Certified correlations of the spin-½ Heisenberg J₁–J₃ chain

Each site n ∈ ℤ has a spin Sₙ of length ½ (ħ = 1), and

H = Σₙ [Sₙ·Sₙ₊₁ + 1.5 Sₙ·Sₙ₊₃].

Bound the mean of O = Sₙ·Sₙ₊₃, averaged over n, in every ground state, and then other correlations.

Bounds, including those on probabilities, are rounded outwards (lower ones down, upper ones up). Widths and probabilities come from the printed bounds.

The spectrum of O runs from −0.75 to 0.25. A matrix-product state of bond dimension χ = 48 has energy at most U = −0.8663 per site. A ground state of H is a trial state for H + tΣₙO, so if that operator's energy is at least L(t), then t⟨O⟩ ≥ L(t) − U.

For t = −2, that operator is the sum of the translates of

K = 0.3 S₁·S₂ + 0.4 S₂·S₃ + 0.3 S₃·S₄ − 0.5 S₁·S₄.

For total spin 0, with S₁ + S₂ of length 0 or 1, the matrix is [[−9/20, −√3/40], [−√3/40, 1/5]]. The sectors of K begin at −(5 + 2√43)/40 ≈ −0.453 for total spin 0, −0.449 for 1 and 0.125 for 2. So ⟨O⟩ ≤ (−0.453 + 0.8663)/(−2) ≤ −0.206.

Averaged over translations, any state's density matrix on S₁…S₉ has equal marginals on its first and last eight spins. Minimizing the energy over all such matrices, at round values of t picked with hindsight from the optimization below, gives:

t | L(t) | ⟨O⟩
−2 | −0.409 | ≤ −0.228
−1 | −0.566 | ≤ −0.300
−0.5 | −0.731 | ≤ −0.270
1 | −1.351 | ≥ −0.485
2 | −1.818 | ≥ −0.476
5 | −3.283 | ≥ −0.484

With t optimized for each side, and shown rounded, the interval closes as follows. Each row rests on separate certificates, which are not printed. At infinite t, H drops out, which leaves a bound on O alone, such as an end of its spectrum. Widths are fractions of the operator's spectral range.

cluster | L(0) | best t (lower, upper) | ⟨O⟩ | width | time
S₁…S₄ | −1.25001 | ∞, −1.63 | −0.75 to −0.261 | 49% | 0.05 s
S₁…S₅ | −1.209 | ∞, −1.375 | −0.75 to −0.267 | 48% | 0.06 s
S₁…S₆ | −1.209 | ∞, −1.375 | −0.75 to −0.267 | 48% | 0.09 s
S₁…S₇ | −0.948 | 2.77, −1.06 | −0.482 to −0.287 | 20% | 0.1 s
S₁…S₈ | −0.948 | 2.54, −1.06 | −0.481 to −0.287 | 19% | 0.1 s
S₁…S₉ | −0.924 | 1.88, −0.91 | −0.476 to −0.301 | 18% | 0.4 s

Without any U, S₁…S₉ allows −0.501 to 0.25; with U = −0.62499 (χ = 1), −0.501 to −0.120; with U = −0.72 (χ = 2), −0.501 to −0.179; with U = −0.816 (χ = 4), −0.494 to −0.252; with U = −0.8569 (χ = 8), −0.480 to −0.291.

The same method bounds other means. The last two columns, from the density matrix that gives L(0) and from the trial state, are uncertified.

operator | spectral range | proved on S₁…S₉ | width | at L(0) | trial state
Sₙ·Sₙ₊₁ | 1 | −0.415 to −0.153 | 26% | −0.316 | −0.313
Sₙ·Sₙ₊₃ | 1 | −0.476 to −0.301 | 18% | −0.405 | −0.369
Sₙ·Sₙ₊₂ | 1 | 0.107 to 0.25 | 14% | 0.220 | 0.218
Sₙ·Sₙ₊₄ | 1 | 0.114 to 0.25 | 14% | 0.237 | 0.199
Sₙ·Sₙ₊₅ | 1 | −0.373 to −0.067 | 31% | −0.223 | −0.183
Sₙ·Sₙ₊₆ | 1 | 0.119 to 0.25 | 13% | 0.237 | 0.179
Sₙ·Sₙ₊₇ | 1 | −0.460 to −0.049 | 41% | −0.405 | −0.162

These averages over n have consequences. The spins Sₙ and Sₙ₊₃ are entangled for at least some n, as −0.301 < −0.25, the limit for separable states, and form a singlet with mean probability 55.1 to 72.6%.